Lower bounds from smaller clusters, for charges (+3, −2, +2, −2, −1) of masses (10, 10, 5, 5, 1)

Five point charges move in continuous three-dimensional space, with H = Σ pᵢ²/2mᵢ + Σᵢ<ⱼ qᵢqⱼ/rᵢⱼ and ħ = 1. Particles 1 to 5 have charges +3, −2, +2, −2, −1 and masses 10, 10, 5, 5, 1. E is the bottom of the spectrum, at zero total momentum. Labels such as 12 name groups of particles. Bound E by splitting H.

Bounds are rounded outwards (lower ones down, upper ones up). Gaps, and percentages of them, come from the printed numbers.

If H is split into pieces, E is at least the sum of their ground energies. An attraction −g/r with kinetic energy νk²/2, where the momentum k is conjugate to the separation, has the ground energy −g²/(2ν). An isolated pair has ν = 1/mᵢ + 1/mⱼ:
attracting pairs | g | ν | energy alone
12 | 6 | 0.2 | −90
14 | 6 | 0.3 | −60
15 | 3 | 1.1 | −45/11
23 | 4 | 0.3 | −80/3
34 | 4 | 0.4 | −20
35 | 2 | 1.2 | −5/3

Drop the repulsions (13, 24, 25, 45) and divide each particle's kinetic energy equally among its attractions. Rounded down, the pairs get ν₁₂ = 1/12; ν₁₄ = 2/15; ν₁₅ = 8/15; ν₂₃ = 0.1166; ν₃₄ = 1/6; ν₃₅ = 17/30, so E ≥ −½[36/(1/12) + 36/(2/15) + 9/(8/15) + 16/0.1166 + 16/(1/6) + 4/(17/30)] ≥ −479.58. Better, particle 1 gives 0.84 to 12 and 0.16 to 14; 2 gives 0.96 to 12 and 0.04 to 23; 3 gives 0.58 to 23 and 0.42 to 34; 4 gives 0.82 to 14 and 0.18 to 34; 5 gives 0.6 to 15 and 0.4 to 35. Then ν₁₂ = ν₁₄ = 0.18; ν₁₅ = 0.6; ν₂₃ = ν₃₄ = 0.12; ν₃₅ = 0.4, and E ≥ −½[2 × 36/0.18 + 9/0.6 + 2 × 16/0.12 + 4/0.4] ≥ −345.84.

At zero total momentum p₁ can be eliminated, and any combination Σcₙpₙ with cⱼ − cᵢ = 1 (and c₁ = 0) is conjugate to the separation of i and j. A semidefinite program picks
k₁₂ = p₂ + 0.553p₃ + 0.344p₄ + 0.461p₅, ν₁₂ = 0.1831
k₁₄ = 0.193p₂ + 0.379p₃ + p₄ + 0.283p₅, ν₁₄ = 0.244
k₁₅ = 0.01p₂ + 0.016p₃ + 0.01p₄ + p₅, ν₁₅ = 0.636
k₂₃ = −0.185p₂ + 0.815p₃ + 0.138p₄ + 0.128p₅, ν₂₃ = 0.1897
k₃₄ = −0.071p₂ − 0.625p₃ + 0.375p₄ − 0.089p₅, ν₃₄ = 0.209
k₃₅ = −0.002p₂ − 0.035p₃ − 0.003p₄ + 0.965p₅, ν₃₅ = 0.428
To three decimals, Σνk² is 0.2p₂² + 0.299p₃² + 0.299p₄² + 1.098p₅² + 0.2p₂·p₃ + 0.199p₂·p₄ + 0.2p₂·p₅ + 0.2p₃·p₄ + 0.2p₃·p₅ + 0.199p₄·p₅, and twice the kinetic energy is 0.2p₂² + 0.3p₃² + 0.3p₄² + 1.1p₅² + 0.2p₂·p₃ + 0.2p₂·p₄ + 0.2p₂·p₅ + 0.2p₃·p₄ + 0.2p₃·p₅ + 0.2p₄·p₅. Unrounded, the latter minus the former is positive semidefinite. So E ≥ −½[36/0.1831 + 36/0.244 + 9/0.636 + 16/0.1897 + 16/0.209 + 4/0.428] ≥ −264.28.

A triple can also keep part of a repulsion. Each takes a positive part of the kinetic form, which fixes its three ν (rounded here, with their shares of the isolated values; the rest of each is spent in triples that lack that pair). Its energy is at least inf (hφ)/φ for its Hamiltonian h and any φ > 0 (Barta). Here log φ is a polynomial of 255 terms in compactified distances, and Bernstein expansions verify the infimum. With optimized shares:
124: potential −3.18/r₁₂ − 4.14/r₁₄ + 4/r₂₄, with ν₁₂ = 0.1042 (52%), ν₁₄ = 0.1708 (57%), ν₂₄ = 0.0674 (22%). Its pair 14 alone would have −50.17, and the triple is above −50.634.
125: potential −0.36/r₁₂ − 2.73/r₁₅ + 2/r₂₅, with ν₁₂ = 0.01255 (6.3%), ν₁₅ = 0.66470 (60%), ν₂₅ = 0.61100 (56%). Its pair 15 alone would have −5.606, and the triple is above −6.157.
145: potential −0.06/r₁₄ − 0.27/r₁₅ + 0.2/r₄₅, with ν₁₄ = 0.003869 (1.3%), ν₁₅ = 0.072295 (6.6%), ν₄₅ = 0.063913 (5.3%). Its pair 15 alone would have −0.504, and the triple is above −0.521.
123: potential −2.46/r₁₂ − 4/r₂₃ + 3.66/r₁₃, with ν₁₂ = 0.08260 (41%), ν₂₃ = 0.20976 (70%), ν₁₃ = 0.07661 (26%). Its pair 23 alone would have −38.14, and the triple is above −38.496.
345: potential −0.76/r₃₄ − 2/r₃₅ + 1.8/r₄₅, with ν₃₄ = 0.06812 (17%), ν₃₅ = 0.46131 (38%), ν₄₅ = 0.25582 (21%). Its pair 35 alone would have −4.335, and the triple is above −4.381.
134: potential −1.8/r₁₄ − 3.24/r₃₄ + 2.34/r₁₃, with ν₁₄ = 0.1150 (38%), ν₃₄ = 0.2672 (67%), ν₁₃ = 0.0482 (16%). Its pair 34 alone would have −19.64, and the triple is above −19.776.
No attraction goes to 234, 235 or 135. So E ≥ −50.634 − 6.157 − 0.521 − 38.496 − 4.381 − 19.776 ≥ −119.97.

From above, 300 correlated Gaussians give E ≤ −111.91, in ball arithmetic. Relative to that energy:
pieces | E ≥ | gap | seconds
pairs, equal shares | −479.58 | 329% | –
pairs, tuned shares | −345.84 | 209% | –
pairs, mixed momenta | −264.28 | 136% | 0.04
triples | −119.97 | 7.2% | 120
Thus −119.97 ≤ E ≤ −111.91, from the row for triples. Triples close 95% of the gap that pairs leave.

The rest is uncertified. The triples' own trial energies add up to −118.40, so up to about 19% of their gap comes from bounding them, and the rest from the splitting. With the repulsions dropped, the best triples would give about −258. In the Gaussian state the repulsion is 32.2 (13), 31.8 (24), 1.90 (25) and 1.88 (45), or 44% of the pairs' gap of 152.37. Each triple's mean in that state exceeds its bound. The last column is the loss, relative to |E|, of the best splitting without that triple and its copies.
triple | mean | excess, over all copies | loss without it
124 | −48.194 | 2.440 | 39%
125 | −5.418 | 0.739 | 2.1%
145 | −0.389 | 0.132 | under 0.5%
123 | −36.161 | 2.335 | 24%
345 | −3.762 | 0.619 | 1.4%
134 | −17.993 | 1.783 | 15%

The relaxations' optimal ⟨1/r⟩, beside the Gaussian state's:
pairs | coupling | pairs' optimum | triples' optimum | Gaussians
12 | −6 | 32.8 | 25 | 28.6
13 | +6 | dropped | 5.7 | 5.36
14 | −6 | 24.6 | 12 | 9.68
15 | −3 | 4.72 | 1.6 | 0.953
23 | −4 | 21.1 | 8.9 | 5.72
24 | +4 | dropped | 7.2 | 7.94
25 | +2 | dropped | 1.0 | 0.952
34 | −4 | 19.1 | 9.3 | 8.63
35 | −2 | 4.67 | 1.5 | 0.951
45 | +2 | dropped | 0.80 | 0.941